An image state above a dielectric film in a pressing field

A film of thickness d = 10 and permittivity 3 lies on a metal, so v = 0.125/z + 0.1875Σ (−0.5)ⁿ⁻¹/(z + 10n) over n ≥ 1. In atomic units H = −½ d²/dz² + V on the continuum z > 0, with a hard wall at 0 and V = −v + 0.0002z. Enclose E, the lowest level.

Bounds are rounded outwards (lower ones down, upper ones up), and coefficients so as to raise the parabola. Gaps and percentages come from the printed numbers.

Near 0, v ≈ 0.125/z + 0.01520, and far out v ≈ 0.25/z − (5/6)/z². Since V ≥ −0.25/z, the Coulomb level with no nodes, n = 1, gives E ≥ −0.25²/(2·1²) = −1/32. V is concave in z², so it lies below the parabola −0.02271 + 0.00005767z² that touches at z = 12. Its frequency is ω = √0.00011534, so E ≤ −0.02271 + 1.5ω ≤ −0.0066.

The positive function ψ = z (z + 19)^(1.805) exp(−0.225z) has
  Hψ/ψ = V − 0.0253125 + 0.13/z + 0.501125/(z + 19) − 0.7265125/(z + 19)².
Interval arithmetic shows that this exceeds −0.0136 everywhere, so by Barta's theorem E does too.
Some values, each from the unrounded v:
z | z·v | V | parabola | Hψ/ψ
0.3 | 0.129 | −0.431 | −0.0227 | 7.13e-4
0.9 | 0.137 | −0.153 | −0.0227 | −0.0101
2 | 0.150 | −0.0745 | −0.0225 | −0.0126
5 | 0.174 | −0.0337 | −0.0213 | −0.0134
7 | 0.184 | −0.0249 | −0.0199 | −0.0135
9 | 0.192 | −0.0196 | −0.0180 | −0.0135
10 | 0.196 | −0.0176 | −0.0169 | −0.0135
20 | 0.216 | −0.00682 | 3.58e-4 | −0.0133
50 | 0.235 | 0.00531 | 0.121 | −0.0103

Temple's E ≥ ⟨H⟩ − variance/(ρ − ⟨H⟩) needs a floor ρ under all but one level. Counting nodes in a staircase below V gives ρ = 0.0003. The trial φ = z (1 + 0.085z)exp(−0.21z) has Hφ = z (0.003025 − 0.00187425z)exp(−0.21z) + (V + 0.125/z)φ, so ⟨H⟩ ≈ 0.01278 − 0.02795 + 0.00182 = −0.01335, the first term being kinetic, with variance 8.32e-8. Subtracting 8.32e-8/0.0137 gives E ≥ −0.01336.

Lehmann's and Ritz's bounds from z (1 + (α − 0.125)z)exp(−αz), with a geometric sequence of α chosen afresh in each row. The moments (uncertified) are Ritz's, and the variance is that of the mixture with the highest Temple bound. Gaps are relative to the last ⟨v⟩.
functions | first α | ratio | ⟨z⟩ | ⟨v⟩ | variance | lower | upper | gap/⟨v⟩ | seconds, given the α
1 | 0.21 | – | 9.08 | 0.0279 | 8.3e-8 | −0.0133581 | −0.0133519 | 2.2e-4 | 0.01
2 | 0.15 | 1.3 | 9.13 | 0.0277 | 4.5e-8 | −0.01335409 | −0.01335342 | 2.4e-5 | 0.009
3 | 0.17 | 1.2 | 9.12 | 0.0278 | 7.2e-9 | −0.013354014 | −0.013353951 | 2.3e-6 | 0.01
5 | 0.2 | 1.2 | 9.12 | 0.0278 | 4.4e-9 | −0.013353974 | −0.013353956 | 6.5e-7 | 0.02
8 | 0.1 | 1.2 | 9.12 | 0.0278 | 4.0e-13 | −0.013353964516 | −0.013353964489 | 9.7e-10 | 0.02

So −0.013353964516 ≤ E ≤ −0.013353964489. Half of the variance comes from z < 3.7 with one function, and from z < 25 with 8. Relative to ⟨v⟩, the earlier lower bounds fall short of the best upper one by 64% (Coulomb) and 0.89% (Barta).

Some low levels:
level | parabola | lower | upper
1 | −0.0066 | −0.013354 | −0.013353
2 | 0.005277 | 0.000508 | 0.000509
3 | 0.011274 | 0.007014 | 0.007016
4 | 0.015867 | 0.011770 | 0.011772